From density inequalities to an energy bound: La¹⁷⁺

La¹⁷⁺ (zirconium-like lanthanum) has 40 electrons and a fixed nucleus, with H = Σᵢ(−½∇ᵢ² − 57/rᵢ) + W (continuum, nonrelativistic, atomic units), where W sums 1/rᵢⱼ over 780 pairs. A state with density ρ has kinetic energy T ≥ K∫ρ^(5/3) with K = 2.235 (Lieb–Thirring, with Frank, Hundertmark, Jex and Nam's constant), and ⟨W⟩ ≥ D(ρ) − C∫ρ^(4/3) with C = 1.68 (Lieb–Oxford), where D is the Hartree energy. Use them to bound La¹⁷⁺'s lowest energy E.

Bounds are rounded outwards (lower ones down, upper ones up). Gaps and percentages come from the printed numbers.

The Hartree–Fock determinant [Kr] 4d⁴ ⁵D gives E ≤ −8112. It has T = 8113 against K∫ρ^(5/3) = 5983, and a repulsion 181 below its Hartree energy against the allowance C∫ρ^(4/3) = 391 (ρ spherically averaged). So Lieb–Thirring gives away 2130, or 26% of T, and Lieb–Oxford 210.

Without W, Lieb–Thirring gives E ≥ −1.471 × 57² × 40^(1/3) ≥ −16345, where the exact shells give −57²(2/2 + 8/8 + 18/18 + 12/32) ≥ −10966. To keep W, use D(ρ) ≥ ∫Vρ − D(σ), which drops D(ρ − σ) ≥ 0. Here σ is a sum of Gaussians of charges q and radii a, with the potential V = Σq erf(r/a)/r. Then E ≥ 40μ − D(σ) + ∫min[Kρ^(5/3) − Cρ^(4/3) − (57/r − V + μ)ρ], minimized over ρ at each point. With (q, a) = (0.64, 0.0071), (3.9, 0.034), (12.6, 0.11), (22.7, 0.3) and μ = −23, E ≥ −12756. That is still 1790 below the bare shells.

Instead, apply Lieb–Thirring only to a share ε of T, just to tame the concave term, and keep the rest exact. As f(ρ) = εKρ^(5/3) − Cρ^(4/3) ≥ −C²ρ/(4εK), that costs about εT + 40C²/(4εK) = 8113ε + 12.6/ε, which suggests ε ≈ 0.039. The full bound is best at ε = 0.038, which leaves 40 electrons in h = −0.481∇² − 57/r + V − C²/(0.152K), a shift of about 8.31. Then (q, a) = (1.3, 0.015), (5.7, 0.063), (16.9, 0.19), (16.3, 0.53) gives D(σ) ≤ 2646.17 (the unrounded sum of self-energies near 44.9, 206, 600, 200 and cross terms near 129, 130, 45.1, 543, 196, 552) and, per electron, the lower bounds 1s² −1410.69, 2s² −233.54, 2p⁶ −221.05, 3s² −65.76, 3p⁶ −60.54, 3d¹⁰ −50.91, 4s² −28.98, 4p⁶ −27.03, 4d⁴ −23.62, so E ≥ −5933.24 − 2646.17 ≥ −8580.

A better line under f is a tangent to its convex envelope g, taken at the local value of σ: f(ρ) ≥ g(σ) + g′(σ)(ρ − σ). For ε = 0.054, g = f above ρ = (C/(2εK))³ = 337, where the determinant has about 10 electrons. Now h = −0.473∇² − 57/r + V + g′(σ), with (q, a) = (0.17, 0.0079), (1.2, 0.018), (5.7, 0.065), (16.8, 0.19), (16.2, 0.52). The tables give its terms at a few radii (adding V's parts as rounded), and then its filled levels beside the unscreened ones.

r | σ | V | g′(σ)
0.02 | 14700 | 8 + 53 + 96 + 99 + 35 = 291 | 65.8
0.05 | 2510 | 3 + 24 + 82 + 98 + 35 = 242 | 6.71
0.1 | 703 | 2 + 12 + 55 + 91 + 35 = 195 | −4.01
0.2 | 163 | 0.8 + 6.0 + 28.5 + 72.5 + 33.5 = 141.3 | −5.85
0.5 | 8.64 | 0.3 + 2.4 + 11.4 + 33.6 + 26.8 = 74.5 | −5.85
1 | 0.512 | 0.2 + 1.2 + 5.7 + 16.8 + 16.1 = 40.0 | −5.85
2 | under 0.001 | 0.09 + 0.60 + 2.85 + 8.40 + 8.10 = 20.04 | −5.85

subshell | electrons | −57²/(1.892n²) | determinant's orbital energy | level ≥
1s | 2 | −1717 | −1387 | −1358.63
2s | 2 | −429 | −231 | −228.37
2p | 6 | −429 | −219 | −217.81
3s | 2 | −191 | −61.9 | −63.30
3p | 6 | −191 | −56.5 | −58.58
3d | 10 | −191 | −46.7 | −49.64
4s | 2 | −107 | −22.9 | −26.73
4p | 6 | −107 | −20.7 | −24.90
4d | 4 | −107 | −17.2 | −21.61

With D(σ) ≤ 2645.49 (the unrounded sum of self-energies near 1.46, 31.9, 199, 593, 201 and cross terms near 11.7, 16.7, 16.9, 5.98, 114, 119, 42.2, 538, 199, 555) and ∫[σg′(σ) − g(σ)] ≤ 112.32, E ≥ −5744.64 − 2645.49 − 112.32 ≥ −8503. Other shares, with σ refitted, give:

ε | constant shift: E ≥ | tangent: E ≥ | gain
0.01 | −9277 | −9277 | none
0.03 | −8600 | −8570 | 30
0.1 | −8942 | −8566 | 376
0.2 | −9980 | −8797 | 1183

Evaluating each step in the determinant splits the gap (uncertified):

step | constant, ε = 0.038 | tangent, ε = 0.054
Lieb–Oxford | 210 | 210
Lieb–Thirring on εT | 81 | 115
replacing f by a line | 168 | 59
D(ρ − σ) | 1 | 1
the rest (orbital relaxation, mesh and rounding) | 8 | 6

The pointwise, constant and tangent bounds miss the determinant by 57%, 5.8% and 4.8% of its energy. In the last, Lieb–Oxford causes 54% of the gap. The bound −8503 closes 86% of the bare shells' gap. Onsager's smearing, which needs no share of T, gives the best bound, E ≥ −8283. The pointwise, constant and tangent bounds took 0.5, 1 and 7 seconds, but the constant one started from the σ of Onsager's bound, which took 5.